Grand potential of free fermions on the bow-tie lattice with two types of bond at T = 1/2

The infinite bow-tie lattice has sites A and B in each cell (r₁,r₂). With a bare letter meaning cell 0, the bonds of type 1 are the translates of A–A(1,0), A–B and A–B(0,−1); those of type 2 are the translates of A–B(−1,0) and A–B(−1,−1). Spinless fermions hop with the one-particle matrix h, whose elements are −2 on type 1 and −1 on type 2, at zero chemical potential. With Boltzmann's constant 1, bound W = −T ln 2 − Ω, where Ω is the grand potential per site.

Bounds are rounded outwards (lower ones down, upper ones up), and the gaps between them come from the printed numbers.

Over h's eigenvalues ε, Ω = ⟨ε⟩/2 − T⟨ln 2cosh(ε/2T)⟩. So W is the mean of g(x) = (1/2) ln cosh(√x) over the spectrum of x = h². As a sum of T ln(1 + x/ν²) over Matsubara frequencies ν, g has derivatives of alternating sign. The absolute entries of h map the site weights (4, 3) to (34, 24), at most 17/2 times as much, so x ≤ 289/4.

Summing the squares in a row of hᵏ gives the diagonal of h²ᵏ.
At A, h²: 4×2² + 2×1² = 18; h⁴: 18² + 2×5² + 8×4² + 8×2² = 534; h⁶: 2×64² + 2×52² + 2×35² + 32² + 4×20² + 6×16² + 2×14² + 2×12² + 2×9² + 8×8² + 4×4² + 2×2² = 21636.
At B, h²: 2×2² + 2×1² = 10; h⁴: 10² + 2×5² + 6×4² + 8×2² = 278; h⁶: 2×52² + 2×35² + 2×20² + 3×16² + 2×14² + 2×12² + 4×10² + 2×9² + 6×8² + 8×4² + 2×2² = 11188.

For k = 0, 1, …, the moments mₖ = ⟨xᵏ⟩ begin 1, 14, 406, 16412, 805830, 43873924, 2525023228, 150164073528. The means of (289/4 − x)xᵏ begin 233/4, 1211/2, 25843/2, 379937, 28694587/2, 644867781.

A Gauss, Radau or Lobatto rule replaces the spectrum by a few weighted nodes with the same moments up to order K, fixing none, one or both ends of x's range as nodes. The others are the roots of a polynomial that is orthogonal under the weight which vanishes at those ends. The rule integrates a Hermite interpolant of g, whose remainder has one sign, so rules with a node at 0 give lower bounds and the others upper bounds.
K = 1: Lobatto gives (233/289) g(0) + (56/289) g(289/4), so W ≥ 0.756.
   Gauss gives g(14), so W ≤ 1.525.
K = 2: Radau gives (15/29) g(0) + (14/29) g(29), so W ≥ 1.132.
   Radau gives 0.9417 g(2422/233) + 0.058284 g(289/4) ≈ 1.192 + 0.228, so W ≤ 1.420.
K = 3: Lobatto gives 0.4135 g(0) + 0.557332 g(21.3402) + 0.029154 g(289/4) ≈ 0 + 1.09418 + 0.11380, so W ≥ 1.207.
   Gauss, from the roots of 35x² − 1788x + 10822, gives 0.8115 g(7.016) + 0.1885 g(44.07) ≈ 0.796 + 0.560, so W ≤ 1.356.
K = 4: Radau, from the roots of 16233x² − 1154587x + 14453309, gives 0.3376 g(0) + 0.57814 g(16.215) + 0.08424 g(54.91) ≈ 0 + 0.9637 + 0.2829, so W ≥ 1.246.
   Radau, from the roots of x² − 37.0612x + 163.417, gives 0.69693 g(5.1155) + 0.28438 g(31.946) + 0.018686 g(289/4) ≈ 0.5504 + 0.7051 + 0.0729, so W ≤ 1.329.

Gaps are relative to the last row's midpoint, W ≈ 1.28, and some odd K are skipped.
K | W ≥ | W ≤ | gap/W
5 | 1.257 | 1.303 | 3.6%
6 | 1.266 | 1.294 | 2.2%
7 | 1.270 | 1.288 | 1.4%
8 | 1.274 | 1.285 | 0.86%
10 | 1.2774 | 1.2815 | 0.32%
12 | 1.2785 | 1.2802 | 0.13%
14 | 1.27896 | 1.27964 | 0.053%
16 | 1.27913 | 1.27942 | 0.023%
18 | 1.27921 | 1.27934 | 0.010%
20 | 1.279246 | 1.279298 | 0.0041%
These rules and 20 exact moments took 0.2 s. The high-temperature series begins 7/2 − 203/12 + 8206/45 − 456637/168 ≈ −2549, with growing terms. Over a range of T, K = 8 gives:
T | W ≥ | W ≤
2 | 0.707308 | 0.707312
1 | 1.03460 | 1.03521
1/2 | 1.274 | 1.285
1/4 | 1.407 | 1.442
1/8 | 1.473 | 1.528

Now reverse the hopping's sign on the A–B(0,−1) bonds.
At A, h²: 4×2² + 2×1² = 18; h⁴: 18² + 6×4² + 2×3² + 8×2² = 470; h⁶: 2×64² + 2×44² + 2×19² + 4×12² + 8×8² + 2×7² + 2×6² + 6×4² + 2×2² = 14148.
At B, h²: 2×2² + 2×1² = 10; h⁴: 10² + 4×4² + 2×3² + 8×2² = 214; h⁶: 2×44² + 2×20² + 2×19² + 2×8² + 2×7² + 6×6² + 10×4² + 2×2² = 6004.
The moments become 1, 14, 342, 10076, 324806, 11045124, …, first differing at m₂. With the same K for both models, it takes K = 5 to prove that this lowers Ω, by W ≥ 1.311 against the old bound, W ≤ 1.303.